An electron in a layer with image forces, an electric field and a Robin wall: Temple and Lehmann bounds

In effective atomic units, H = −½ d²/dz² + 0.25/z − z acts in the 1D continuum region 0 < z < 2, with ψ = 0 at z = 0 and ∂ψ/∂z = −2ψ at z = 2. The 1/z term is the repulsion from an image charge. The electric force is 1, towards the right wall. Enclose E, the lowest level.

Bounds, including intermediate ones, are rounded outwards (lower ones down, upper ones up). Gaps and percentages come from the printed numbers.

If E < ρ ≤ E₂, the second level, then (H − E)(H − ρ) ≥ 0. That gives Temple's E ≥ ⟨H⟩ − variance/(ρ − ⟨H⟩) whenever ⟨H⟩ < ρ. Since 0.25/z − z ≥ −1.875, and the second level without it is at least 3.583, E₂ ≥ 1.708. Rounding down, take ρ = 1.7.

Put z = 2x and write ψ = f(x). On 0 < x < 1,
  Hf = [−x f″ + (1 − 16x²)f]/(8x).
The measure is dx, and f needs f(0) = 0 and f′(1) = −4f(1). The first three basis functions are
  f₁ = 6x − 5x²,  Hf₁ = 2 − (5/8)x − 12x² + 10x³
  f₂ = 7x² − 6x³,  Hf₂ = −7/4 + (43/8)x − (3/4)x² − 14x³ + 12x⁴
  f₃ = 8x³ − 7x⁴,  Hf₃ = −6x + (23/2)x² − (7/8)x³ − 16x⁴ + 14x⁵
i, j | ⟨fᵢ, fⱼ⟩ | ⟨fᵢ, Hfⱼ⟩ | ⟨Hfᵢ, Hfⱼ⟩
1, 1 | 2 | −13/96 | 8171/6720
1, 2 | 13/10 | −1283/3360 | −7421/13440
2, 2 | 33/35 | −13/96 | 367/840
1, 3 | 14/15 | −659/1680 | −239/504
2, 3 | 61/84 | −13/240 | 13661/40320
3, 3 | 37/63 | 253/2880 | 32119/44352

Alone, f₁ has ⟨H⟩ = −13/192 ≈ −0.06771 and variance 0.60338. Subtracting 0.60338/1.7677 ≈ 0.34134 gives E ≥ −0.410.
The 2×2 secular equation 30688ε² − 93184ε − 19987 = 0 has roots −0.20116 and 3.2377 (rounded up), so E ≤ −0.20116. Lehmann's vector, which maximizes the Temple bound, is near
  f = 2f₁ + 3f₂ = 12x + 11x² − 18x³,
  Hf = −5/4 + (119/8)x − (105/4)x² − 22x³ + 36x⁴,
with ⟨H⟩ = −21311/107808 ≈ −0.19768 and variance 0.02855. Subtracting 0.02855/1.898 ≈ 0.01504 gives E ≥ −0.2128.
The 3×3 secular equation 218112ε³ − 2638032ε² + 5416224ε + 1198075 = 0 has roots −0.20116, 2.9089 and 9.3872 (rounded up), so E ≤ −0.20116. Lehmann's vector is near
  f = 14f₁ + 21f₂ − f₃ = 84x + 77x² − 134x³ + 7x⁴,
  Hf = −35/4 + (881/8)x − (781/4)x² − (1225/8)x³ + 268x⁴ − 14x⁵,
with ⟨H⟩ ≈ −0.1962 and variance 0.03149. Subtracting 0.03149/1.896 ≈ 0.0166 gives E ≥ −0.2128.

More polynomials close the gap, which is given relative to Δ = E₂ − E ≈ 3.05:
functions | Ritz upper | Temple with Ritz's vector | Lehmann lower | gap/Δ | seconds
1 | −0.06 | −0.41 | −0.41 | 0.11 | 0.002
2 | −0.201 | −0.219 | −0.213 | 0.0039 | 0.002
3 | −0.201 | −0.219 | −0.213 | 0.0039 | 0.003
4 | −0.20250 | −0.20394 | −0.20330 | 2.6e-4 | 0.004
6 | −0.2025536 | −0.2025601 | −0.2025573 | 1.2e-6 | 0.009
8 | −0.20255370875 | −0.20255370947 | −0.20255370921 | 1.5e-10 | 0.01

The lower bound that each floor gives, with three functions (the last is min Hψ/ψ for a polynomial with one node):
floor | ρ | Lehmann
potential's minimum | 1.708 | −0.2127
local energy | 2.84 | −0.2035
At ρ = 1.7, raising the lower bound from −0.213 to −0.20255370921 closes 87% of the 3-function gap.

The lowest level of H + gz is concave in g, with slope ⟨z⟩. Local-energy bounds put it above −0.1892776 at g = 0.01, above −0.2158395 at g = −0.01 and below −0.2025537 at g = 0. The two chords give 1.32761 ≤ ⟨z⟩ ≤ 1.32858.